Bounds on the magnetization curve of the spin-3/2 Heisenberg antiferromagnet on the three-dimensional Lieb lattice

Spins 3/2 sit on the infinite three-dimensional Lieb lattice (a simple cubic lattice with an extra site on every bond). Its 3D cell has four sites (A, B1 to B3), and B1(0,1,0) is B1 shifted by (0,1,0) cells. Each cell's six bonds are equivalent, with J = 1: A–B1, A–B1(0,1,0), A–B2, A–B2(0,0,1), A–B3, A–B3(−1,0,0).
H = Σ J Sᵢ·Sⱼ − h Σ Sᶻᵢ counts each bond once, with ħ = 1. Bound the ground-state energy per site e at every h ≥ 0, and the field h* at which all spins become polarized.

Decimal bounds and ranges are rounded outwards (lower ends down, upper ends up). Gaps come from the rounded bounds.

Let c be the mean of ⟨S·S⟩ over the bonds, and m that of ⟨Sᶻ⟩, which by site letter is m = (1/4)m(A) + (3/4)m(B). Then e = (3/2)c − hm. A piece with total spin T has Tᶻ ≤ T, so any rising line under its levels, plotted against T, is an operator inequality in Tᶻ. Averaged over the piece's symmetry copies, it holds for these means in any state. S₁, S₂, … are a piece's spins as listed, and a sum of spins shares its letter with its quantum number.

The bond A–B1 has levels −15/4, −11/4, −3/4, 9/4 at T = 0, 1, 2, 3, so c ≥ max[−15/4, m(A) + m(B) − 15/4, 2m(A) + 2m(B) − 19/4, 3m(A) + 3m(B) − 27/4].
(a) On the six-arm star {A, B1, B2, B3, B1(0,1,0), B2(0,0,1), B3(−1,0,0)}, K = S₂+…+S₇ and T = S₁+K give S₁·K = (1/2)T(T+1) − (1/2)K(K+1) − 15/8. Its lowest level for each T is −9/2, −6, −15/2, −9, −21/2, −12, −27/2, −15, −13/2, 3, 27/2 at T = 1/2, 3/2, 5/2, 7/2, 9/2, 11/2, 13/2, 15/2, 17/2, 19/2, 21/2, and Tᶻ averages to m(A) + 6m(B). So
  6c ≥ max[−15, (17/2)m(A) + 51m(B) − 315/4, (19/2)m(A) + 57m(B) − 349/4, (21/2)m(A) + 63m(B) − 387/4].

Minimizing e under these, with c ≤ 9/4, |m(A)| ≤ 3/2 and |m(B)| ≤ 3/2, gives a broken line:
h | optimal c | optimal m(A), m(B) | e ≥
0 to 340/33 | −5/2 | −3/20, 51/40 | −15/4 − (147/160)h
340/33 to 76/7 | −13/12 | 1/2, 4/3 | −13/8 − (9/8)h
76/7 to 570/43 | −3/4 | 25/38, 51/38 | −9/8 − (89/76)h
570/43 to 14 | 1/2 | 1, 17/12 | 3/4 − (21/16)h
above 14 | 9/4 | 3/2, 3/2 | 27/8 − (3/2)h
As e is concave in h, and its slope is at least −3/2, only the corners need proof, each by a positive combination of the inequalities:
  h = 0: e = (3/2)c ≥ −15/4
  h = 340/33: e = (17/22)(c − 2m(A) − 2m(B)) + (2/33)(12c − 17m(A) − 102m(B)) ≥ −323/88 − 105/11 = −1163/88
  h = 76/7: e = (57/70)(c − 2m(A) − 2m(B)) + (2/35)(12c − 19m(A) − 114m(B)) ≥ −1083/280 − 349/35 = −775/56
  h = 570/43: e = (57/86)(c − 3m(A) − 3m(B)) + (3/43)(12c − 19m(A) − 114m(B)) ≥ −1539/344 − 1047/86 = −5727/344
  h = 14: e = (7/10)(c − 3m(A) − 3m(B)) + (1/5)(4c − 7m(A) − 42m(B)) ≥ −189/40 − 129/10 = −141/8

Trial states give upper bounds. In the cone state the spins have azimuth 0° at A, 180° at B1, 180° at B2, 180° at B3 in every cell, and one polar angle θ. So e ≤ −(27/8) sin²θ + (27/8) cos²θ − (3/2)h cos θ, which is least at cos θ = (1/9)h, up to 1.
State 1 has A down and the rest up: c = −9/4 and m = 3/4, so e ≤ −27/8 − (3/4)h.
State 2 has all spins up: c = 9/4 and m = 3/2, so e ≤ 27/8 − (3/2)h.

The pieces are added one at a time below. Gaps are relative to 3.375, the size of the trial energy at h = 0. The last column is what the inequalities allow once e is at most the trial energy, before that is rounded.
h | e ≥ from bonds | with (a) | e ≤ | gap | m over its saturated value
0 | −5.625 | −3.750 | −3.375 (state 1) | 11% | ≤ 0.64
2 | −7.125 | −5.588 | −4.875 (state 1) | 21% | 0.37 to 0.67
4 | −8.625 | −7.425 | −6.375 (state 1) | 31% | 0.43 to 0.73
6 | −10.125 | −9.263 | −7.875 (state 1) | 41% | 0.45 to 0.81
8 | −12.125 | −11.100 | −9.375 (state 1) | 51% | 0.46 to 0.92
10 | −14.125 | −12.938 | −11.625 (state 2) | 39% | 0.52 to 1.00
12 | −16.125 | −15.178 | −14.625 (state 2) | 16% | 0.60 to 1.00

Above h = 14 the lower bound equals the polarized state's energy, so h* ≤ 14. The cone is lower than that state up to h = 9. Small tilts εu, with u = 3, −1, −1, −1 on A, B1, B2, B3, do better. As Σ(uᵢ − uⱼ)² is 96, they change a cell's energy by ε²/2 times hΣSᵢuᵢ² − ΣJSᵢSⱼ(uᵢ − uⱼ)² = 18h − 216, which is negative for h < 12. So 12.000 ≤ h* ≤ 14.000.